Weighted Anderson clusters for the spin-1 Heisenberg comb on a J₁–J₂ backbone

Each cell n ∈ ℤ has spins aₙ and bₙ of length 1 (ħ = 1), and

H = Σₙ [aₙ·aₙ₊₁ + aₙ·bₙ + aₙ·aₙ₊₂].

Bound the ground-state energy per cell, e, by sharing each coupling among its copies in a finite cluster, equally and then optimally.

Gaps come from the printed, rounded bounds.

If the translates of K add up to H, then e is at least K's lowest level. All bounds are verified and rounded outwards. On the consecutive sites a₁, b₁, a₂, b₂, a₃ (written a₁…a₃), equal shares give

K = (1/2) (a₁·a₂ + a₂·a₃ + a₁·b₁ + a₂·b₂) + a₁·a₃.

The lowest sectors of K begin at −3.142 for total spin 0 (6 multiplets), −3.404 for 1 (15), −2.876 for 2 (15) and −1.827 for 3 (10). So e ≥ −3.404.

The lowest multiplet has ⟨a₁·a₂⟩ = 0.05 and ⟨a₂·a₃⟩ = −0.46; ⟨a₁·b₁⟩ = −1.31 and ⟨a₂·b₂⟩ = −1.90. To first order, moving part of a positive coupling to a copy with a higher mean raises the level. Optimizing and rounding gives

K = 0.6 a₁·a₂ + 0.4 a₂·a₃ + 0.95 a₁·b₁ + 0.05 a₂·b₂ + a₁·a₃.

The lowest sectors of K begin at −3.185 for total spin 0, −3.1882 for 1, −3.140 for 2 and −3.002 for 3. So e ≥ −3.189. This cluster's −3.185 in the table below uses the shares before rounding.

Matrix-product states of bond dimension χ give e ≤ −2.412 (χ = 2), −2.587 (χ = 4), −2.655 (χ = 8), −2.702 (χ = 16), −2.723 (χ = 32) and −2.735 (χ = 48). For 6 of the 9 clusters tried, picked by their results, the table has the lower bound with equal shares, that level's total spin, and the bound with optimized shares. A gap is the distance to −2.735 as a fraction of |e| ≈ 2.735.

cluster | spins | states | equal shares | total spin | gap | optimized | gap | time
a₁…a₃ | 5 | 243 | −3.404 | 1 | 24% | −3.185 | 16% | 0.05 s
a₁…b₃ | 6 | 729 | −3.290 | 0 | 20% | −3.147 | 15% | 0.05 s
a₁…a₄ | 7 | 2187 | −3.270 | 1 | 20% | −3.096 | 13% | 0.3 s
a₁…b₄ | 8 | 6561 | −3.221 | 0 | 18% | −3.093 | 13% | 0.8 s
a₁…a₅ | 9 | 19683 | −3.033 | 1 | 11% | −2.891 | 5.7% | 3 s
b₁…b₅ | 9 | 19683 | −3.221 | 1 | 18% | −3.093 | 13% | 15 s

So −2.891 ≤ e ≤ −2.735. The lower bound comes from the row a₁…a₅, whose shares are listed below. The cluster b₁…b₅, which cuts a₁·a₂, a₁·b₁, a₀·a₂, a₁·a₃ on the left and a₅·a₆, a₄·a₆, a₅·a₇ on the right, leaves an optimized gap of 0.358, which is 2.3 times the 0.156 of a₁…a₅, which cuts a₀·a₁, a₋₁·a₁, a₀·a₂ on the left and a₅·a₆, a₅·b₅, a₄·a₆, a₅·a₇ on the right. On a₁…a₄ optimizing gains 0.174. With the rest kept equal, reweighting aₙ·aₙ₊₁ alone recovers 89% of the unrounded gain; aₙ·bₙ alone, 2%; aₙ·aₙ₊₂ alone, 5% (separate gains need not add up).

On a₁…a₅, the rounded shares below, listed from left to right, prove e ≥ −2.891. At the optimum, some state of the lowest level gives all copies of a term one mean. The means are uncertified.

term | copies' means at equal shares | new shares | common mean at the optimum | trial state
aₙ·aₙ₊₁ | −0.40, −0.33, 0.19, −0.85 | 0.2, 0.33, 0.32, 0.15 | −0.317 | −0.304
aₙ·bₙ | −1.73, −1.59, −1.39, −1.53 | 0.1, 0.06, 0.79, 0.05 | −1.564 | −1.621
aₙ·aₙ₊₂ | −0.92, −1.22, −1.24 | 0.48, 0.1, 0.42 | −1.010 | −0.811

With coupling J on aₙ·aₙ₊₂, the cluster a₁…a₃ has these rounded best shares. The upper bounds use χ ≤ 16.

J | equal-share bound | shares of aₙ·aₙ₊₁ | aₙ·bₙ | e ≥ | e ≤
0.25 | −2.646 | 0.5, 0.5 | 0.1, 0.9 | −2.541 | −2.496
0.5 | −2.728 | 0.6, 0.4 | 0.7, 0.3 | −2.694 | −2.468
1.5 | −4.262 | 0.6, 0.4 | 1, 0 | −3.900 | −3.205
2 | −5.190 | 0.6, 0.4 | 1, 0 | −4.744 | −3.796